Relaxation rate of a kinetically constrained three-state chain

In equilibrium the sites of an infinite chain independently hold 0, 1 or 2, with probabilities 1/4, 1/2 and 1/4. Site i is redrawn at rate 1 in the surroundings 0·0, 0·1, 0·2, 2·0, 2·1 and at rate 2 in the surroundings 1·1, 2·2 (the dot is site i), and is frozen otherwise. Bound the generator's gap Δ.

All bounds are rounded outwards (lower ones down, upper ones up). The percentage width comes from the printed bounds, as does the percentage after “at least”, which is rounded down.

Minus the generator is H = Σhᵢ, where hᵢ = g(1 − average over site i), and the rate g depends on the context, which is written with a dot for that site. A site with 1 on its right is always mobile, so that string can spread to free any site, and only constants are invariant.

On 2 free sites (in parentheses) between fixed ones, the slowest blocks of H are
0(00,01,02,10,11,12,20,21,22)0: [[6,−2,−1,−2,0,0,−1,0,0], [−1,5,−1,0,−2,0,0,−1,0], [−1,−2,6,0,0,−2,0,0,−1], [−1,0,0,2,0,0,−1,0,0], [0,−1,0,0,2,0,0,−1,0], [0,0,−1,0,0,2,0,0,−1], [−1,0,0,−2,0,0,6,−2,−1], [0,−1,0,0,−2,0,−1,5,−1], [0,0,−1,0,0,−2,−1,−2,6]]/4, characteristic polynomial x(x − 1)²(x − 2)²(2x² − 4x + 1)², eigenvalues 0, (2 − √2)/2 (×2), 1 (×2), (2 + √2)/2 (×2), 2 (×2)
2(00,01,02,10,11,12,20,21,22)0: [[6,−2,−1,−2,0,0,−1,0,0], [−1,5,−1,0,−2,0,0,−1,0], [−1,−2,9,0,0,−4,0,0,−2], [−1,0,0,2,0,0,−1,0,0], [0,−1,0,0,2,0,0,−1,0], [0,0,−2,0,0,4,0,0,−2], [−1,0,0,−2,0,0,6,−2,−1], [0,−1,0,0,−2,0,−1,5,−1], [0,0,−2,0,0,−4,−1,−2,9]]/4, characteristic polynomial x(x − 2)(2x² − 4x + 1)(4x² − 16x + 13)(8x³ − 32x² + 33x − 8), eigenvalues 0, (2 − √2)/2, 0.352, 1.13, (4 − √3)/2, …

A short certificate, checked exactly, is M = 0.27{h₁,h₂} + 0.49{h₂,h₃} + 0.24{h₃,h₄} + 0.47{h₁,h₃} + 0.53{h₂,h₄} + {h₁,h₄} + ΣᵢΣ_P aᵢ(P) g(P) Pᵢ ≥ 0, where h = Σg(P) P, with one projector P for each context:
context | g | a₁, a₂, a₃, a₄ | g − Σa
0·0 | 1 | −0.01, 0.22, 0.49, 0.11 | 0.19
0·1 | 1 | 0, 0.35, 0.42, 0.04 | 0.19
0·2 | 1 | 0.02, 0.18, 0.53, 0.08 | 0.19
1·1 | 2 | 0.3, 0.91, 0.53, 0.07 | 0.19
2·0 | 1 | −0.03, 0.19, 0.53, 0.12 | 0.19
2·1 | 1 | 0.01, 0.38, 0.39, 0.03 | 0.19
2·2 | 2 | 0.13, 0.51, 0.92, 0.25 | 0.19
The anticommutators have total weight 1 at each distance up to 3, as in H², and farther terms commute and have products ≥ 0. So the translates of M add up to at most H² − 0.19H, and Δ ≥ 0.19.

Upper bounds. A test function Σₓe^(ikx)uₓ gives Δ ≤ f/S, its Dirichlet form over its variance, per site. Below, [w] is 1 where the string w occurs and 0 elsewhere. For u = [10] at k = π, f sums probability × rate × |change|² over one direction of each move that contributes: 0(1→0)0 1/32 × 1/4 × 1; 0(2→1)0 1/64 × 1/2 × 1; 1(1→0)1 1/8 × 1/2 × 1; 1(2→0)1 1/16 × 1/2 × 1; 2(1→0)0 1/32 × 1/4 × 1; 2(2→1)0 1/64 × 1/2 × 1. S is the Fourier sum of the covariances at all distances. The best few distinct bounds from each length of string, with k the best multiple of π/2 or π/3 for each u:
u | mean | covariance at distance 0, 1, … | k | S | f | Δ ≤
[0] | 1/4 | 3/16 | 0 | 3/16 | 51/256 | 17/16
[10] | 1/8 | 7/64, −1/64 | π | 9/64 | 1/8 | 8/9
[11] | 1/4 | 3/16, 1/16 | π | 1/16 | 1/16 | 1
[100] | 1/32 | 31/1024, −1/1024, −1/1024 | π | 31/1024 | 15/512 | 30/31
[120] | 1/32 | 31/1024, −1/1024, −1/1024 | π | 31/1024 | 19/512 | 38/31
Optimizing u on 1, 2, 3, 4, 5 sites (2, 6, 18, 54, 162 parameters, 0.1 s) gives Δ ≤ 17/16, 0.527, 0.324, 0.304, 0.301 at k = 0, π, π, π, π.

Lower bounds. Let εₘ be the least nonzero level of m consecutive terms with the worst fixed boundary. Terms more than 1 apart commute, so their products are ≥ 0, and ‖h‖ ≤ 2. Squaring the block and adding its translates, as Knabe did, then gives Δ ≥ (mεₘ − 2)/(m − 1), which no length below makes positive. More flexibly, a semidefinite program makes Σᵢⱼhᵢhⱼ/(m − |i − j|) − γΣhᵢ/m + Y⊗1 − 1⊗Y ≥ 0 on the block, where Y acts on the excited states of m − 1 terms, within each class of strings that they connect. Over all translates Y cancels and only distant products are missing, so H² ≥ γH and Δ ≥ γ.
m | largest matrix | εₘ ≥ | that boundary | unknowns in Y | γ | seconds
2 | 9 | 0.2928 | 0…0 | 21 | fails (≈ −0.55) | 0.03
3 | 27 | 0.0942 | 1…0 | 294 | 0.0132 | 0.2
4 | 81 | 0.1307 | 1…0 | 3159 | 0.285 | 10
5 | 243 | 0.1455 | 1…0 | – | not run | 0.2

What mattered at m = 3. Each version of that inequality is limited by a worst block state (uncertified), whose products at distance 0, 1, … add up to about the best γ, in units of its energy. With Y = 0 it has 22, 55, 23% of its energy on successive terms, whereas Y forces equal shares.
version | % of its energy in the leading contexts | products by distance | γ
Y = 0 | 1·1: 36, 2·2: 18, 0·2: 16, 0·1: 15, the rest: 15 | 1.544, −2.114, ≈0 | none
no products beyond distance 1 | 1·1: 66, 2·1: 7, 0·1: 7, 2·2: 5, the rest: 15 | 1.712, −1.982 | none
full | 1·1: 31, 2·1: 15, 0·1: 14, 2·2: 11, the rest: 29 | 1.4165, −1.4909, 0.0876 | 0.0132

So 0.285 ≤ Δ ≤ 0.301, a width of 5.3% of the upper bound. The level ε₅ ≤ 0.1456, with 1, 8, 23, 46, 22% of its energy on successive terms, lies at least 48% below Δ: the ends put it inside the bulk gap.